A particle in an undecomino with three partitions

A · · · ·
B C D E F
G H I J K

A to K are unit squares. Walls of zero thickness stand between B and G, between C and D and between E and J. Bound the lowest eigenvalue λ of the continuum −∇² in the lettered region, with ψ = 0 on its walls. How is the kinetic energy shared between the directions?

Bounds, including the ranges in percent, are rounded outwards (lower ones down, upper ones up). Gaps and those ranges come from the printed bounds.

Enlarging the region lowers λ, so the enclosing 5×3 box gives λ ≥ π²(1/25 + 1/9) ≥ 1.491. Rounding it into a disc of the same area 11 also lowers it (Faber–Krahn), so λ ≥ 2.4048²π/11 ≥ 1.651. Along a wall-to-wall chord of length ℓ, the kinetic energy is at least π²/ℓ² per unit probability. Summed over the axis-parallel chords through a point, 1/ℓ² is 1/25 + 1/4 = 29/100 in H, I and K; 1/9 + 1/4 = 13/36 in D and F; 1/4 + 1/4 = 1/2 in B and C; 1/25 + 1 = 26/25 in G and J; 1/9 + 1 = 10/9 in E; 1/4 + 1 = 5/4 in A. So λ ≥ 29π²/100 ≥ 2.862.

The inscribed 5×1 rectangle GHIJK gives λ ≤ 26π²/25 ≤ 10.27. A better trial state mixes the normalized ground states of four rectangles, each extended by zero: u₁ on GHIJK (5×1, level 10.27), u₂ on DEF (3×1, level 10.97), u₃ on CH (1×2, level 12.34) and u₄ on DI (1×2, level 12.34). Where they overlap, (∫uᵢuⱼ, ∫∇uᵢ·∇uⱼ) is (0.273, 0.785) for u₁u₃; (0.338, 0.970) for u₁u₄; (0.214, 0.767) for u₂u₄. These are rounded to the safe side, and ψ = 10u₁ + 3u₂ + 4u₃ + 6u₄ has ∫ψ² ≥ 231.104 and ∫|∇ψ|² ≤ 1974.222, so λ ≤ 8.543.

Hersch's method gives each shared edge its own number p, and adds p∫ψ² over that edge to the energy on one side and −p∫ψ² on the other, which changes nothing in total. Each square then separates into intervals with these Robin coefficients at their ends (∞ at walls), and λ is at least the lowest square's level. The table gives each interval's two coefficients and its ground state, with rounded constants and coordinates measured within the square, and adds up the exact levels, each rounded down.

square | x ends: ground state | y ends: ground state | level ≥
A | (∞, ∞): sin(πx) | (−2.2, ∞): sinh(2.14(1−y)) | 9.86 − 4.58 = 5.28
B | (∞, −1.1): sinh(0.553x) | (∞, 2.2): sin(2.33y) | −0.31 + 5.41 = 5.10
C | (1.1, ∞): sin(2.06(1−x)) | (−0.7, ∞): sin(0.921(1−y)) | 4.24 + 0.84 = 5.08
D | (∞, 2.1): sin(2.31x) | (−1, ∞): (1−y) | 5.33
E | (−2.1, 0): cosh(2.16(1−x)) | (∞, ∞): sin(πy) | −4.66 + 9.86 = 5.20
F | (0, ∞): cos(πx/2) | (0.1, ∞): sin(1.63(1−y)) | 2.46 + 2.66 = 5.12
G | (∞, −2.2): sinh(2.14x) | (∞, ∞): sin(πy) | −4.58 + 9.86 = 5.28
H | (2.2, 0.1): sin(1.17x + 0.49) | (∞, 0.7): sin(1.92y) | 1.36 + 3.68 = 5.04
I | (−0.1, 2.1): sin(1.02(1−x) + 0.45) | (∞, 1): sin(2.03y) | 1.04 + 4.11 = 5.15
J | (−2.1, −0.2): cosh(2.17(1−x) − 0.093) | (∞, ∞): sin(πy) | −4.70 + 9.86 = 5.16
K | (0.2, ∞): sin(1.69(1−x)) | (∞, −0.1): sin(1.50y) | 2.85 + 2.26 = 5.11

Hence λ ≥ 5.04, set by H. Subdividing tightens this. Each row below uses the optimal p on its grid for the lower bound, and Rayleigh–Ritz with piecewise biquadratic functions for the upper one. Graded parts grow as 1:3:5:… from both ends.

parts per side | numbers p | functions | lower | upper | gap/upper | time
1 | 11 | 22 | 5.13 | 7.09 | 28% | 9 ms
2 equal | 66 | 132 | 5.60 | 6.83 | 18% | 20 ms
4 equal | 308 | 616 | 5.99 | 6.68 | 10% | 40 ms
8 equal | 1320 | 2640 | 6.23 | 6.60 | 5.6% | 0.2 s
8 graded | 1320 | 2640 | 6.38 | 6.55 | 2.6% | 0.2 s
16 graded | 5456 | 10912 | 6.477 | 6.527 | 0.77% | 1.0 s

The certificate's 5.04 closes 59% of the gap between the chords' 2.862 and the upper bound 6.527.

Let T be the ground state's kinetic energy along the x axis. Multiplying that term by t is the same as dividing lengths along the axis by √t, and the new level is at most 6.527 + (t − 1)T.

t | lower | upper | hence
0.25 | 3.995 | 4.029 | T ≤ 3.38
0.64 | 5.490 | 5.555 | T ≤ 2.89
0.81 | 5.981 | 6.054 | T ≤ 2.88
1.21 | 6.893 | 6.978 | T ≥ 1.74
1.44 | 7.305 | 7.394 | T ≥ 1.76
4 | 9.779 | 9.861 | T ≥ 1.08

With 6.477 ≤ λ ≤ 6.527, T is 26% to 45% of λ along x (the best trial state has 35.5%).